N-representability conditions along a potential curve: starting from two C–C π bonds and one C–H σ bond of fluoroacetylene

We compare three geometries.
A. Fluoroacetylene (C₂HF, SMILES C#CF, with its heavy atoms numbered from the left). It lies along z. Bond lengths in Å: C1–C2 1.19; C1–H 1.05.
B. Fluoroacetylene, with its C1–H bond stretched from 1.05 to 1.70 Å. It lies along z. Bond lengths in Å: C1–C2 1.19.
C. Fluoroacetylene, with its C1–H bond stretched from 1.05 to 2.45 Å. It lies along z. Bond lengths in Å: C1–C2 1.19.

We keep 6 electrons in 6 localized RHF/6-31G* orbitals, and freeze the other 16. Filled in the mean field: 1 = σ(C1–H), 2 = πx(C1–C2), 3 = πy(C1–C2). Empty: 4 = σ*(C1–H), 5 = πx*(C1–C2), 6 = πy*(C1–C2).

H = Σ h_pq E_pq + ½ Σ (pq|rs)(E_pq E_rs − δ_qr E_ps), where E_pq = a_p†a_q + b_p†b_q, and a and b annihilate up and down electrons. Our bounds are for this finite model, defined by these rounded integrals, with h_pq = h_qp, (pq|rs) = (qp|rs) = (rs|pq) and all others zero. Repulsion integrals under 2 were replaced by their mean field. All energies are in millihartree. H leaves out the nuclear repulsion and the frozen electrons' energy, which change with the geometry, so only the gaps can be compared between geometries. Each integral is given at A/B/C.
h11 = −2959/−2420/−2130, h22 = −2567/−2485/−2432, h33 = −2567/−2485/−2432, h44 = −1934/−1983/−1836, h55 = −2196/−2101/−2043, h66 = −2196/−2101/−2043, h14 = −319/−408/−486, h25 = −209/−164/−143, h36 = −209/−164/−143
(11|11) = 710/538/453, (11|22) = 383/339/315, (11|33) = 383/339/315, (11|44) = 668/529/444, (11|55) = 405/357/331, (11|66) = 405/357/331, (22|22) = 496/499/500, (22|33) = 454/457/458, (22|44) = 370/316/275, (22|55) = 491/492/493, (22|66) = 455/456/457, (33|33) = 496/499/500, (33|44) = 370/316/275, (33|55) = 455/456/457, (33|66) = 491/492/493, (44|44) = 690/582/507, (44|55) = 389/332/288, (44|66) = 389/332/288, (55|55) = 515/515/515, (55|66) = 475/475/475, (66|66) = 515/515/515
(12|12) = 20/18/18, (13|13) = 20/18/18, (14|14) = 158/165/179, (15|15) = 34/30/30, (16|16) = 34/30/30, (23|23) = 21/21/21, (24|24) = 13/11/10, (25|25) = 135/135/135, (26|26) = 14/14/14, (34|34) = 13/11/10, (35|35) = 14/14/14, (36|36) = 135/135/135, (45|45) = 22/20/19, (46|46) = 22/20/19, (56|56) = 20/20/20
(11|14) = 19/37/53, (11|25) = 121/98/88, (11|36) = 121/98/88, (22|14) = 82/99/115, (22|25) = −3/−4/−4, (22|36) = −3/−3/−4, (33|14) = 82/99/115, (33|25) = −3/−3/−4, (33|36) = −3/−4/−4, (44|14) = −20/−29/−41, (44|25) = 116/90/71, (44|36) = 116/90/71, (55|14) = 89/109/126, (55|25) = −12/−10/−9, (55|36) = −10/−9/−8, (66|14) = 89/109/126, (66|25) = −10/−9/−8, (66|36) = −12/−10/−9
(12|15) = 24/21/21, (12|24) = 14/13/13, (12|45) = 18/17/16, (13|16) = 24/21/21, (13|34) = 14/13/13, (13|46) = 18/17/16, (14|25) = 35/41/45, (14|36) = 35/41/45, (15|24) = 17/16/14, (15|45) = 24/24/23, (16|34) = 17/16/14, (16|46) = 24/24/23, (23|56) = 18/18/18, (24|45) = 16/14/12, (25|36) = 107/107/107, (26|35) = 14/14/14, (34|46) = 16/14/12

We want one set of conditions that bounds the energy E of the lowest singlet well at all three geometries. Which are needed where? The variational 2-RDM (two-electron reduced density matrix) lower bound, or bootstrap, is a semidefinite program. Its unknowns are the one- and two-body moments (expectation values), and it minimizes ⟨H⟩ under conditions that the true state meets. The moments that it finds, the minimizer, need not be those of any state. They can be taken real, and averaged over spin rotations and the changes of orbitals' signs that leave H unchanged. We start with the sum rules ⟨N⟩ = 6, ⟨E_pq N⟩ = 6⟨E_pq⟩ and ⟨S²⟩ = 0, and with ⟨O†O⟩ ≥ 0 for every O that removes two electrons (the P condition), adds two (Q) or moves one (G). At each step we try further conditions, going on to larger ones, up to a limit, if none gains much. We shortlist them by their results, and from that list keep the cheapest that lowers the largest gap at least half as much as the best.

For orbital 1, say, α1 = a1†a1, β1 = b1†b1, α1′ = 1 − α1, n1 = E11, m1 = 2 − n1, S1 is its spin, and z1, s1 and d1 project on zero, single and double occupation. Numbers are computed in floating point unless they are called proved. Proved bounds are rounded outwards. Unproved energies and gains can be off by 1 in their last digit, as we round them so that they add up. Working uses the printed numbers, an expectation value given without working uses the unrounded moments, and a 0 may be a small number rounded.

The upper bounds come from trial states. Their main configurations are given as the number of electrons in each orbital, with their weights rounded down.
At A, the lowest singlet eigenvector is at −9806.594, with 222000 93.9%, 211011 1.9%, 202020 1.4%, 220002 1.4%, 022200 0.59%, 112110 0.13%.
At B, the lowest singlet eigenvector is at −8923.879, with 222000 89.7%, 022200 3.9%, 211011 1.8%, 202020 1.4%, 220002 1.4%, 112110 0.49%.
At C, the lowest singlet eigenvector is at −8452.006, with 222000 75.4%, 022200 15.4%, 122100 1.8%, 211011 1.5%, 202020 1.2%, 220002 1.2%.

Step 1. P, Q and G leave gaps of 5.693, 8.610 and 11.451.

We look at A. We show a few of the moments, rounded, in units of 10⁻⁴. We mostly pick ones that differ a lot from the trial state's, or that a test below depends on.
moment | meaning | trial state | minimizer
z1 | σ(C1–H) empty | 69 | 94
m1m2 | holes in σ(C1–H) times holes in πx(C1–C2) | 23 | 106
m1m3 | holes in σ(C1–H) times holes in πy(C1–C2) | 23 | 106
m1n5 | holes in σ(C1–H) times electrons in πx*(C1–C2) | 34 | 110
S1·S2 | spin correlation of σ(C1–H) and πx(C1–C2) | −10 | −8
E41² | a pair from σ(C1–H) to σ*(C1–H) | −1587 | −1782
E52E63 | electrons from πx(C1–C2) to πx*(C1–C2) and from πy(C1–C2) to πy*(C1–C2) | −2655 | −2931
Against the trial state, the minimizer changes the terms of H that move no electrons by +7.84. Among the others, it saves most on moving two electrons from πx(C1–C2) and πy(C1–C2) to πx*(C1–C2) and πy*(C1–C2) (−5.71), then a pair from σ(C1–H) to σ*(C1–H) (−3.09), then a pair from πx(C1–C2) to πx*(C1–C2) (−1.80).
With K = n4 + n5 + n6 electrons excited, ⟨K(K − 1)⟩/⟨K⟩ would be 1 for double excitations alone. It is 1.11 in the trial state and 1.34 in the minimizer, whose excitations come in larger bunches.

To find the numbered tests, we scan thousands of simple inequalities at the minimizer, and pick a few that it breaks, favouring short ones with a large estimated gain. For contrast, we sometimes add one that it meets.

(1) The spin of σ(C1–H) can't pair fully with πx(C1–C2) and πy(C1–C2) at once. They have spin j ≤ 1, and its product with a spin ½ is at least −(j + 1)/2. So S1·(S2 + S3) ≥ −s1.
⟨s1 + S1·S2 + S1·S3⟩ = 2 + (−8) + (−8) = −14, which is impossible. The trial state gives 7.4.

We look at B.
moment | meaning | trial state | minimizer
m1m2 | holes in σ(C1–H) times holes in πx(C1–C2) | 108 | 309
m1m3 | holes in σ(C1–H) times holes in πy(C1–C2) | 108 | 309
m1n4 | holes in σ(C1–H) times electrons in σ*(C1–H) | 1780 | 2020
m1n5 | holes in σ(C1–H) times electrons in πx*(C1–C2) | 117 | 313
E52E63 | electrons from πx(C1–C2) to πx*(C1–C2) and from πy(C1–C2) to πy*(C1–C2) | −2606 | −2969
Against the trial state, the minimizer changes the terms of H that move no electrons by +11.89. Among the others, it saves most on moving two electrons from πx(C1–C2) and πy(C1–C2) to πx*(C1–C2) and πy*(C1–C2) (−7.42), then a pair from σ(C1–H) to σ*(C1–H) (−3.42), then a pair from πx(C1–C2) to πx*(C1–C2) (−2.71).
⟨K(K − 1)⟩/⟨K⟩ is 1.54, against 1.15 in the trial state.

(2) Let T = S1 + S4 + S5, the spin of σ(C1–H), σ*(C1–H) and πx*(C1–C2), and X = s5 − s1 − s4. If just 5 is singly occupied, X = 1 and a spin is left over, so T² ≥ ¾. Otherwise X ≤ 0. So T² ≥ ¾X.
⟨T² − ¾X⟩ = ⟨(3/2) s1 + (3/2) s4 + 2 S1·S4 + 2 S1·S5 + 2 S4·S5⟩ = (3/2)(22) + (3/2)(71) + 2(−9) + 2(17) + 2(−29) = 97.5, so it holds. The trial state gives 255.

Erdahl's T1 condition is ⟨O†O + OO†⟩ ≥ 0 for any sum O of products of three annihilators. The three-body terms cancel.
(3) This tests the amplitude for moving two electrons from πx(C1–C2) and σ*(C1–H) to σ(C1–H) and πx*(C1–C2) with the T1 operators u = a1a4b5, v = a2a4b4 and w = a2a5b5, writing (u,v) for ⟨u†v + vu†⟩.
(u,u) = ⟨α1α4β5 + α1′α4′β5′⟩ = ⟨½ m1 − ¼ m1n4 − ¼ m1n5 + ¼ n4n5 + ⅓ S1·S4 − ⅓ S1·S5 − ⅓ S4·S5⟩ = ½(1026) − ¼(2020) − ¼(313) + ¼(270) + ⅓(−9) − ⅓(17) − ⅓(−29) = −1.75, which is already impossible
(v,v) = ⟨α2α4β4 + α2′α4′β4′⟩ = ⟨½ m2 + d4 − ½ m2n4⟩ = ½(674) + 489 − ½(274) = 689
(w,w) = ⟨α2α5β5 + α2′α5′β5′⟩ = ⟨½ m2 + d5 − ½ m2n5⟩ = ½(674) + 227 − ½(1108) = 10
(u,v) = ⟨a1†b5†b4a2⟩ = ⟨⅓ E12E54 + ⅙ E52E14⟩ = ⅓(−698) + ⅙(352) = −174
(u,w) = ⟨a2†a5†a4a1⟩ = ⟨⅙ E21E54 − ⅙ E51E24⟩ = ⅙(−35) − ⅙(−8) = −4.5
(v,w) = ⟨a5†b5†b4a4⟩ = ⟨½ E54²⟩ = ½(108) = 54
For O = 4u + v − w, (O,O) = 16(−1.75) + 689 + 10 + 8(−174) − 8(−4.5) − 2(54) = −793, which is impossible. The trial state gives 299.

We look at C.
moment | meaning | trial state | minimizer
m2 | holes in πx(C1–C2) | 637 | 867
m3 | holes in πy(C1–C2) | 637 | 867
m1n4 | holes in σ(C1–H) times electrons in σ*(C1–H) | 6964 | 7164
m1n5 | holes in σ(C1–H) times electrons in πx*(C1–C2) | 314 | 588
E52E63 | electrons from πx(C1–C2) to πx*(C1–C2) and from πy(C1–C2) to πy*(C1–C2) | −2572 | −2972
Against the trial state, the minimizer changes the terms of H that move no electrons by +14.27. Among the others, it saves most on moving two electrons from πx(C1–C2) and πy(C1–C2) to πx*(C1–C2) and πy*(C1–C2) (−8.18), then a pair from πx(C1–C2) to πx*(C1–C2) (−4.26), then a pair from πy(C1–C2) to πy*(C1–C2) (−4.26).
⟨K(K − 1)⟩/⟨K⟩ is 1.39, against 1.15 in the trial state.

(4) An odd number of electrons in σ(C1–H), σ*(C1–H) and πx*(C1–C2) leaves a net spin. With Y = m1 − n4 − n5 + 1 and T = S1 + S4 + S5, Y + 2Tz is odd, so its square is at least 1, and averaging over rotations gives 3Y² + 4T² ≥ 3.
⟨Y²⟩ = ⟨1 + 3 m1 − n4 − n5 + 2 z1 + 2 d4 + 2 d5 − 2 m1n4 − 2 m1n5 + 2 n4n5⟩ = 10000 + 3(3684) − 3922 − 748 + 2(1722) + 2(1699) + 2(249) − 2(7164) − 2(588) + 2(575) = 9368
⟨T²⟩ = ⟨¾ s1 + ¾ s4 + ¾ s5 + 2 S1·S4 + 2 S1·S5 + 2 S4·S5⟩ = ¾(239) + ¾(525) + ¾(251) + 2(−144) + 2(21) + 2(−81) ≈ 353
⟨3Y² + 4T² − 3⟩ = 3(9368) + 4(353) − 30000 = −484, which is impossible. The trial state gives 747.

(5) X = n4 − m1, the electrons in σ(C1–H) and σ*(C1–H) less 2, takes integer values, so X² ≥ X.
⟨X⟩ = ⟨n4 − m1⟩ = 3922 − 3684 = 238
⟨X²⟩ = ⟨m1 + n4 + 2 z1 + 2 d4 − 2 m1n4⟩ = 3684 + 3922 + 2(1722) + 2(1699) − 2(7164) = 120
⟨½X(X − 1)⟩ = ½(120) − ½(238) = −59, which is impossible. The trial state gives 6.6.

T2 is like T1, but for products of a creator followed by two annihilators. T2′ extends T2 by letting each of its two squares add its own single annihilators, on any of the same orbitals, to O. Braces limit O to some orbitals. Three sets in braces give the orbitals for each of O's three factors. Doublet or quartet limits O to that spin. We can ask that a few orbitals have a positive reduced density matrix, with only the electron numbers and spins that the other orbitals can complete. Its higher moments are new unknowns, shared with any other condition on those orbitals.
A condition's cost is its number of Lagrange multipliers: one for an equation or inequality, and r(r + 1)/2 for each spin block with r rows, which makes 2034 for P, Q and G. Its gain is the rise in the bound when we add it and solve again.
To search for good orbitals for a type of condition, we estimate the gains of many choices at one geometry, solve with up to three of the most promising, and list the best at that geometry. Other candidates may just take the orbitals of a numbered test. In all we solve with 22 conditions, and list 12.
condition | cost | gain at A | gain at B | gain at C | largest gap
(3) with any coefficients | 6 | 0.099 | 0.482 | 0.608 | 10.843
(5) for every choice of orbitals | 15 | 0.003 | 0.003 | 0.443 | 11.008
(4) for every choice of orbitals | 20 | 0.038 | 0.068 | 0.227 | 11.224
quartet T1 on {1,2,3,4,5} | 55 | 0.039 | 0.072 | 0.240 | 11.211
(1) for every choice of orbitals | 60 | 0.091 | 0.079 | 0.000 | 11.451
T2′ on {2,3}†{1}{4} | 81 | 0.044 | 0.041 | 0.068 | 11.383
density matrix of {1,2,3} | 105 | 0.072 | 0.079 | 0.000 | 11.451
density matrix of {1,4,6} | 105 | 0.337 | 0.848 | 1.322 | 10.129
T2′ on {3,6}†{4}{1,4} | 108 | 0.369 | 0.762 | 0.422 | 11.029
T1 on {1,2,4,5} | 220 | 1.359 | 2.539 | 3.539 | 7.912
density matrices of {1,3,6}, {1,4,6} and {3,5,6} | 315 | 0.554 | 1.142 | 1.863 | 9.588
T2′ on {1,3,4}†{1}{3,4,6} | 396 | 0.928 | 1.098 | 0.776 | 10.675
We keep T1 on {1,2,4,5}, and the gaps become 4.334, 6.071 and 7.912.

Step 2. The largest gap is at C.
moment | meaning | trial state | minimizer
m1n6 | holes in σ(C1–H) times electrons in πy*(C1–C2) | 314 | 606
m3n4 | holes in πy(C1–C2) times electrons in σ*(C1–H) | 311 | 673
m3n6 | holes in πy(C1–C2) times electrons in πy*(C1–C2) | 971 | 1248
S1·S6 | spin correlation of σ(C1–H) and πy*(C1–C2) | −21 | 43
E52E63 | electrons from πx(C1–C2) to πx*(C1–C2) and from πy(C1–C2) to πy*(C1–C2) | −2572 | −2920

(6) This tests the amplitude for moving two electrons from πy(C1–C2) and σ*(C1–H) to σ(C1–H) and πy*(C1–C2) with the T1 operators u = b1a3a6, v = a3b3a4 and w = a4a6b6.
(u,u) = ⟨β1α3α6 + β1′α3′α6′⟩ = ⟨½ n6 + ¼ m1m3 − ¼ m1n6 − ¼ m3n6 − ⅓ S1·S3 − ⅓ S1·S6 + ⅓ S3·S6⟩ = 0
(v,v) = ⟨α3β3α4 + α3′β3′α4′⟩ = ⟨½ n4 + z3 − ½ m3n4⟩ = 1858
(w,w) = ⟨α4α6β6 + α4′α6′β6′⟩ = ⟨1 − ½ n4 − n6 + d6 + ½ n4n6⟩ = 7937
(u,v) = ⟨−a6†b1†b3a4⟩ = ⟨−⅓ E13E64 − ⅙ E63E14⟩ = 366
(u,w) = ⟨a4†b6†b1a3⟩ = ⟨⅙ E41E63 + ⅓ E61E43⟩ = −630
(v,w) = ⟨a6†b6†b3a3⟩ = ⟨½ E63²⟩ = −1424
For O = 18u − 3v + w, (O,O) = 324(0) + 9(1858) + 7937 − 108(366) + 36(−630) − 6(−1424) = −29005, which is impossible. The trial state gives 4627.

We solve with 12 conditions, and list 6.
condition | cost | gain at A | gain at B | gain at C | largest gap
density matrix of {1,4,6} | 105 | 0.305 | 0.696 | 1.011 | 6.901
T2′ on {3,5}†{6}{3,5} | 115 | 0.008 | 0.009 | 0.071 | 7.841
T1 on {3,6}{4,6}{1,3,4} | 130 | 0.915 | 2.079 | 3.453 | 4.459
quartet T1 | 210 | 0.047 | 0.091 | 0.231 | 7.681
T1 on {1,3,4,6} | 220 | 1.411 | 2.321 | 3.917 | 3.995
density matrices of {1,2,6}, {1,3,6} and {1,4,6} | 315 | 0.410 | 0.893 | 1.340 | 6.572
We keep T1 on {3,6}{4,6}{1,3,4}, and the gaps become 3.419, 3.992 and 4.459.

Step 3. The largest gap is at C.
moment | meaning | trial state | minimizer
m2 | holes in πx(C1–C2) | 637 | 721
m3 | holes in πy(C1–C2) | 637 | 729
m2n5 | holes in πx(C1–C2) times electrons in πx*(C1–C2) | 971 | 1074
E32E65 | electrons from πx(C1–C2) to πy(C1–C2) and from πx*(C1–C2) to πy*(C1–C2) | −70 | −228
E52E63 | electrons from πx(C1–C2) to πx*(C1–C2) and from πy(C1–C2) to πy*(C1–C2) | −2572 | −2800

(7) This tests the amplitude for moving two electrons from πx(C1–C2) and πx*(C1–C2) to πy(C1–C2) and πy*(C1–C2) with the T1 operators u = a2a4a5 and v = a3a4a6.
(u,u) = ⟨α2α4α5 + α2′α4′α5′⟩ = ⟨½ m2 − ¼ m2n4 − ¼ m2n5 + ¼ n4n5 + ⅓ S2·S4 + ⅓ S2·S5 + ⅓ S4·S5⟩ = ½(721) − ¼(268) − ¼(1074) + ¼(244) + ⅓(−20) + ⅓(−117) + ⅓(−68) ≈ 17.7
(v,v) = ⟨α3α4α6 + α3′α4′α6′⟩ = ⟨½ m3 − ¼ m3n4 − ¼ m3n6 + ¼ n4n6 + ⅓ S3·S4 + ⅓ S3·S6 + ⅓ S4·S6⟩ = ½(729) − ¼(362) − ¼(1073) + ¼(306) + ⅓(−32) + ⅓(−112) + ⅓(−70) ≈ 10.9
(u,v) = ⟨a3†a6†a5a2⟩ = ⟨⅙ E32E65 − ⅙ E62E35⟩ = ⅙(−228) − ⅙(−40) ≈ −31
For O = u + v, (O,O) = 17.7 + 10.9 + 2(−31) ≈ −33, which is impossible. The trial state gives 3.5.

We solve with 29 conditions, and list 12. From a long list like this one we also drop some at random, but never the best of all at that geometry.
condition | cost | gain at A | gain at B | gain at C | largest gap
(7) with any coefficients | 3 | 0.000 | 0.058 | 0.251 | 4.208
density matrix of {1,4,6} | 105 | 0.162 | 0.130 | 0.283 | 4.176
T1 on {2,3,5,6} | 220 | 0.207 | 0.250 | 0.480 | 3.979
T2′ on {1,3,4}†{1}{3,4,6} | 396 | 0.129 | 0.011 | 0.000 | 4.459
T2′ on {4,5,6}†{3}{4,5,6} | 396 | 0.045 | 0.119 | 0.000 | 4.459
T1 on {1,2,3}{1,2,3}{1,3,4,5,6} | 685 | 1.052 | 1.002 | 0.836 | 3.623
T2 on {4,5,6}†{5,6}{1,2,3} | 837 | 0.343 | 0.323 | 0.419 | 4.040
density matrix of {2,3,5,6} | 860 | 1.030 | 0.693 | 1.188 | 3.299
T1 on {1,2,3,4,6} | 875 | 0.608 | 0.398 | 0.690 | 3.769
T2′ on {2,3,5,6}†{2,5,6}{3,5,6} | 2380 | 0.379 | 0.305 | 0.515 | 3.944
all of T1 | 2695 | 1.641 | 1.612 | 1.902 | 2.557
T2′ on {2,3,5,6} | 2928 | 0.454 | 0.308 | 0.541 | 3.918
We keep the density matrix of {2,3,5,6}, and the gaps become 2.389, 3.299 and 3.271.

Step 4. The largest gap is at B.
moment | meaning | trial state | minimizer
m1n4 | holes in σ(C1–H) times electrons in σ*(C1–H) | 1780 | 1819
S1·S6 | spin correlation of σ(C1–H) and πy*(C1–C2) | −3 | 16
S5·S6 | spin correlation of πx*(C1–C2) and πy*(C1–C2) | −66 | −93
E64² | a pair from σ*(C1–H) to πy*(C1–C2) | 77 | 155
E62E53 | electrons from πx(C1–C2) to πy*(C1–C2) and from πy(C1–C2) to πx*(C1–C2) | 448 | 304

(8) This tests the amplitude for moving a pair from σ*(C1–H) to πy*(C1–C2) with the T1 operators u = a1a4b4, v = a1a5b5 and w = a1a6b6.
(u,u) = ⟨α1α4β4 + α1′α4′β4′⟩ = ⟨½ m1 + d4 − ½ m1n4⟩ = ½(972) + 427 − ½(1819) = 3.5
(v,v) = ⟨α1α5β5 + α1′α5′β5′⟩ = ⟨½ m1 + d5 − ½ m1n5⟩ = ½(972) + 179 − ½(132) = 599
(w,w) = ⟨α1α6β6 + α1′α6′β6′⟩ = ⟨½ m1 + d6 − ½ m1n6⟩ = ½(972) + 179 − ½(173) = 578.5
(u,v) = ⟨a5†b5†b4a4⟩ = ⟨½ E54²⟩ = ½(91) = 45.5
(u,w) = ⟨a6†b6†b4a4⟩ = ⟨½ E64²⟩ = ½(155) = 77.5
(v,w) = ⟨a6†b6†b5a5⟩ = ⟨½ E65²⟩ = ½(134) = 67
For O = 11u − v − w, (O,O) = 121(3.5) + 599 + 578.5 − 22(45.5) − 22(77.5) + 2(67) = −971, which is impossible. The trial state gives 222.

We solve with 9 conditions, and list 6.
condition | cost | gain at A | gain at B | gain at C | largest gap
(8) with any coefficients | 6 | 0.004 | 0.210 | 0.032 | 3.239
density matrices of {1,2,6}, {1,3,4}, {1,4,6} and {2,4,6} | 420 | 0.185 | 0.227 | 0.252 | 3.072
density matrix of {1,2,3,5} | 860 | 0.375 | 0.827 | 0.517 | 2.754
density matrix of {1,3,4,6} | 860 | 0.753 | 0.925 | 0.997 | 2.374
all of T1 | 2695 | 1.145 | 1.246 | 1.241 | 2.053
T2′ on {1,4,5,6}†{1,2,3}{4,5,6} | 4236 | 0.584 | 0.987 | 0.312 | 2.959
We keep the density matrix of {1,3,4,6}, and the gaps become 1.636, 2.374 and 2.274.

Step 5. The largest gap is at B.
moment | meaning | trial state | minimizer
m1n4 | holes in σ(C1–H) times electrons in σ*(C1–H) | 1780 | 1785
S1·S5 | spin correlation of σ(C1–H) and πx*(C1–C2) | −3 | 14
S2·S4 | spin correlation of πx(C1–C2) and σ*(C1–H) | −3 | 13
E21E54 | electrons from σ(C1–H) to πx(C1–C2) and from σ*(C1–H) to πx*(C1–C2) | −30 | −61
E52E63 | electrons from πx(C1–C2) to πx*(C1–C2) and from πy(C1–C2) to πy*(C1–C2) | −2606 | −2729

(9) This tests the amplitude for moving two electrons from σ(C1–H) and σ*(C1–H) to πx(C1–C2) and πx*(C1–C2) with the T1 operators u = a1a4b4, v = a2b4a5 and w = a1a6b6.
(u,u) = ⟨α1α4β4 + α1′α4′β4′⟩ = ⟨½ m1 + d4 − ½ m1n4⟩ = ½(960) + 419 − ½(1785) = 6.5
(v,v) = ⟨α2β4α5 + α2′β4′α5′⟩ = ⟨½ m2 − ¼ m2n4 − ¼ m2n5 + ¼ n4n5 − ⅓ S2·S4 + ⅓ S2·S5 − ⅓ S4·S5⟩ = ½(603) − ¼(121) − ¼(933) + ¼(120) − ⅓(13) + ⅓(−128) − ⅓(−45) = 36
(w,w) = ⟨α1α6β6 + α1′α6′β6′⟩ = ⟨½ m1 + d6 − ½ m1n6⟩ = ½(960) + 177 − ½(105) = 604.5
(u,v) = ⟨−a2†a5†a4a1⟩ = ⟨−⅙ E21E54 + ⅙ E51E24⟩ = −⅙(−61) + ⅙(22) ≈ 13.8
(u,w) = ⟨a6†b6†b4a4⟩ = ⟨½ E64²⟩ = ½(113) = 56.5
(v,w) = 0
For O = 15u − 5v − w, (O,O) = 225(6.5) + 25(36) + 604.5 − 150(13.8) − 30(56.5) + 10(0) = −798, which is impossible. The trial state gives 420. Mixing in 798/1218 ≈ 66% of the trial state would repair it, so alone it can close at most that much of the gap.

We solve with 9 conditions, and list 7.
condition | cost | gain at A | gain at B | gain at C | largest gap
(9) alone | 1 | 0.000 | 0.088 | 0.000 | 2.286
(9) with any coefficients | 6 | 0.000 | 0.093 | 0.019 | 2.281
quartet T1 | 210 | 0.097 | 0.021 | 0.000 | 2.353
density matrices of {1,2,3}, {1,3,5}, {1,4,5} and {2,4,6} | 420 | 0.092 | 0.058 | 0.079 | 2.316
density matrix of {1,2,4,5} | 860 | 0.694 | 0.856 | 0.671 | 1.603
T2′ on {1,2,4,5}†{1,4}{1,2,4,5} | 1806 | 0.257 | 0.245 | 0.083 | 2.191
all of T1 | 2695 | 0.478 | 0.551 | 0.447 | 1.827
We keep the density matrix of {1,2,4,5}, and the gaps become 0.942, 1.518 and 1.603.

Step 6. The largest gap is at C.
moment | meaning | trial state | minimizer
S1·S2 | spin correlation of σ(C1–H) and πx(C1–C2) | −70 | −81
S1·S5 | spin correlation of σ(C1–H) and πx*(C1–C2) | −21 | −9
S1·S6 | spin correlation of σ(C1–H) and πy*(C1–C2) | −21 | −9
E41E52 | electrons from σ(C1–H) to σ*(C1–H) and from πx(C1–C2) to πx*(C1–C2) | −570 | −785
E52E63 | electrons from πx(C1–C2) to πx*(C1–C2) and from πy(C1–C2) to πy*(C1–C2) | −2572 | −2693

We solve with 7 conditions, and list 4.
condition | cost | gain at A | gain at B | gain at C | largest gap
quartet T1 | 210 | 0.000 | 0.000 | 0.000 | 1.603
density matrices of {1,2,3}, {1,2,6}, {1,3,5} and {1,5,6} | 420 | 0.014 | 0.025 | 0.000 | 1.603
density matrix of {1,2,3,5} | 860 | 0.295 | 0.490 | 0.450 | 1.153
T1 on {1,2,4,5,6} | 875 | 0.000 | 0.000 | 0.037 | 1.566
We keep the density matrix of {1,2,3,5}, and the gaps become 0.647, 1.028 and 1.153.

The non-parallelity error, the largest gap less the smallest, has gone from 5.758 to 0.506. For comparison, P, Q and G would leave 1.778, 2.380 and 2.557 with all of T1 at a cost of 2695, or 0.528, 0.638 and 0.774 with all of T2′ at a cost of 30201.

For the conditions that we kept, the Lagrange multipliers write H as a constant plus terms with nonnegative expectation values (a sum-of-squares certificate, too long to print). Rounding them and the trial states, checking in exact arithmetic and rounding the result outwards proves −9807.242 ≤ E(A) ≤ −9806.594, −8924.908 ≤ E(B) ≤ −8923.879 and −8453.159 ≤ E(C) ≤ −8452.005.
Evaluating the certificate in the trial state shows where the remaining gap at C is, rounded so as to add up: 0.113 in P, 0.025 in Q, 0.570 in G, 0.209 in the density matrix of {2,3,5,6}, 0.121 in the density matrix of {1,3,4,6}, 0.045 in the density matrix of {1,2,4,5} and 0.070 in the density matrix of {1,2,3,5}. The other conditions have under 0.001 each.